Completing the square for HeH₇⁸⁺ as a hexagonal bipyramid

Nuclei 1–6 (charge 1) are at height z = 0, 0.6 from the z axis, at azimuths 0°, 60°, …, 300°; nucleus 7 (charge 1) is at (0,0,0.48); nucleus 8 (charge 2) is at (0,0,−0.48). They are held fixed. An electron in ℝ³, at distances r₁, …, r₈ from them, has H = −½Δ − 1/r₁ − … − 1/r₇ − 2/r₈ in atomic units. We bound its ground energy E from below by an inequality that holds point by point.

Bounds are rounded outwards (lower ones down, upper ones up). Gaps, and the percentages of them closed, come from the printed numbers.

For any real vector field F, ‖∇ψ + Fψ‖² ≥ 0 shows that E is at least the infimum of W = V + ½div F − ½|F|², V being H's potential. With unit vectors uᵢ pointing away from the nuclei, div uᵢ = 2/rᵢ. So F = u₁ + u₂ + u₃ + u₄ + u₅ + u₆ + u₇ + 2u₈ cancels V exactly, but reaches |F| = 9 far away and proves only E ≥ −40.5.

The point group C₆v makes the sites within {1–6} equivalent. The distances are
site | to 1 | to 2 | to 3 | to 4 | to 5 | to 6 | to 7 | to 8
1 | 0 | 0.6 | 1.04 | 1.2 | 1.04 | 0.6 | 0.768 | 0.768
7 | 0.768 | 0.768 | 0.768 | 0.768 | 0.768 | 0.768 | 0 | 0.96
8 | 0.768 | 0.768 | 0.768 | 0.768 | 0.768 | 0.768 | 0.96 | 0

Keep those cusps but let F = Σ fᵢuᵢ weaken with tᵢ = rᵢ/(rᵢ + 0.6). Then V + ½div F = Σ [(fᵢ − Zᵢ)/rᵢ + ½uᵢ·∇fᵢ], Zᵢ being the charges. Tuning the coefficients, and then searching among round ones nearby, gives
f₁ = 1 − 2.1t₁ − 3.3t₁² + 0.7t₁(t₂+t₆) + t₁(t₃+t₅) − t₁t₄ + 0.9t₁t₇ + 0.9t₁t₈,
f₇ = 1 + 0.2t₇ − 1.2t₇² + 0.4t₇(t₁+t₂+t₃+t₄+t₅+t₆) − 0.1t₇t₈,
f₈ = 2 − 1.3t₈ − 2t₈² + 1.1t₈(t₁+t₂+t₃+t₄+t₅+t₆) − 2t₈t₇,
and the others by symmetry. Far away every t is 1, so Σ fᵢ = 6×(−0.2) + 2.3 + 3.3 = 4.4 and W = −9.68. At some nearer points, in floating point, with W from the two rounded columns before it:
point | all tᵢ | all fᵢ | V + ½div F | ½F² | W
centroid | 0.50 0.50 0.50 0.50 0.50 0.50 0.44 0.44 | 0.13 0.13 0.13 0.13 0.13 0.13 1.37 2.10 | −11.453 | 0.269 | −11.722
midway 1–2 | 0.33 0.33 0.57 0.64 0.64 0.57 0.54 0.54 | 0.66 0.66 −0.09 −0.18 −0.18 −0.09 1.40 1.97 | −9.334 | 2.097 | −11.431
midway 1–8 | 0.39 0.49 0.58 0.61 0.58 0.49 0.57 0.39 | 0.50 0.19 −0.11 −0.12 −0.11 0.19 1.42 2.09 | −10.396 | 1.226 | −11.622
midway 1–7 | 0.39 0.49 0.58 0.61 0.58 0.49 0.39 0.57 | 0.50 0.19 −0.11 −0.12 −0.11 0.19 1.36 2.13 | −9.575 | 1.871 | −11.446
midway 1–3 | 0.46 0.33 0.46 0.57 0.60 0.57 0.49 0.49 | 0.24 0.62 0.24 −0.09 −0.09 −0.09 1.37 2.03 | −10.969 | 0.606 | −11.575
At a nucleus W stays finite, but can depend on the direction of approach: −9.74 ± 0.76 at 1, −9.73 ± 1.60 at 7 and −10.60 ± 0.33 at 8. The lowest value that a search finds is −11.791, at the distances 0.62, 0.55, 0.55, 0.60, 0.66, 0.67, 0.56, 0.41 from the nuclei. Points prove nothing between them, so interval arithmetic covers space, up to symmetry, with about 100000 boxes, and proves W ≥ −11.8 in all of them and beyond. Hence E ≥ −11.8.

W is concave in the coefficients, so tuning them is a convex problem. The proved floors below come from unrounded coefficients, tuned with a penalty on their size and a margin far away to spare boxes; the last column is the optimum without those, on sample points and uncertified. If ten million boxes give no proof, the penalty is raised, and the table counts only the last try. Gaps are measured from the top of −11.4934 ≤ E ≤ −11.4910, which 17 Sturmian shells give in 2.5 s.
terms in fᵢ | coefficients | E ≥ | gap/(−E) | boxes | time | optimum
tᵢ | 3 | −16 | 39% | 2000 | 0.5 s | −15.9
up to tᵢ² | 6 | −14.7 | 28% | 4000 | 0.5 s | −14.5
up to tᵢ⁴ | 12 | −12.6 | 9.7% | 40000 | 1.0 s | −12.5
up to tᵢ², tᵢtⱼ | 15 | −11.76 | 2.3% | 400000 | 6.4 s | −11.72
up to tᵢ³, tᵢtⱼ | 18 | −11.562 | 0.62% | 2000000 | 28 s | −11.560
up to tᵢ⁴, tᵢtⱼ, tᵢ²tⱼ, tᵢtⱼ² | 39 | −11.509 | 0.16% | 9000000 | 123 s | −11.505

From the optimum −14.5, two more powers of tᵢ close 66% of the gap, and the products tᵢtⱼ instead close 92%. In the second row, 60% of the optimum's Lagrange multipliers sit within 0.03 of {1–6}, where W swings over −12.23 ± 2.30 with the direction. With the products that swing is ± 1.08. Leaving out one product and its symmetric partners widens the fourth row's optimal gap by under a fifth for t₁t₂ (0.6 apart), t₁t₃ (1.04 apart), t₁t₄ (1.2 apart), t₁t₇ (0.768 apart), t₁t₈ (0.768 apart) or t₇t₈ (0.96 apart).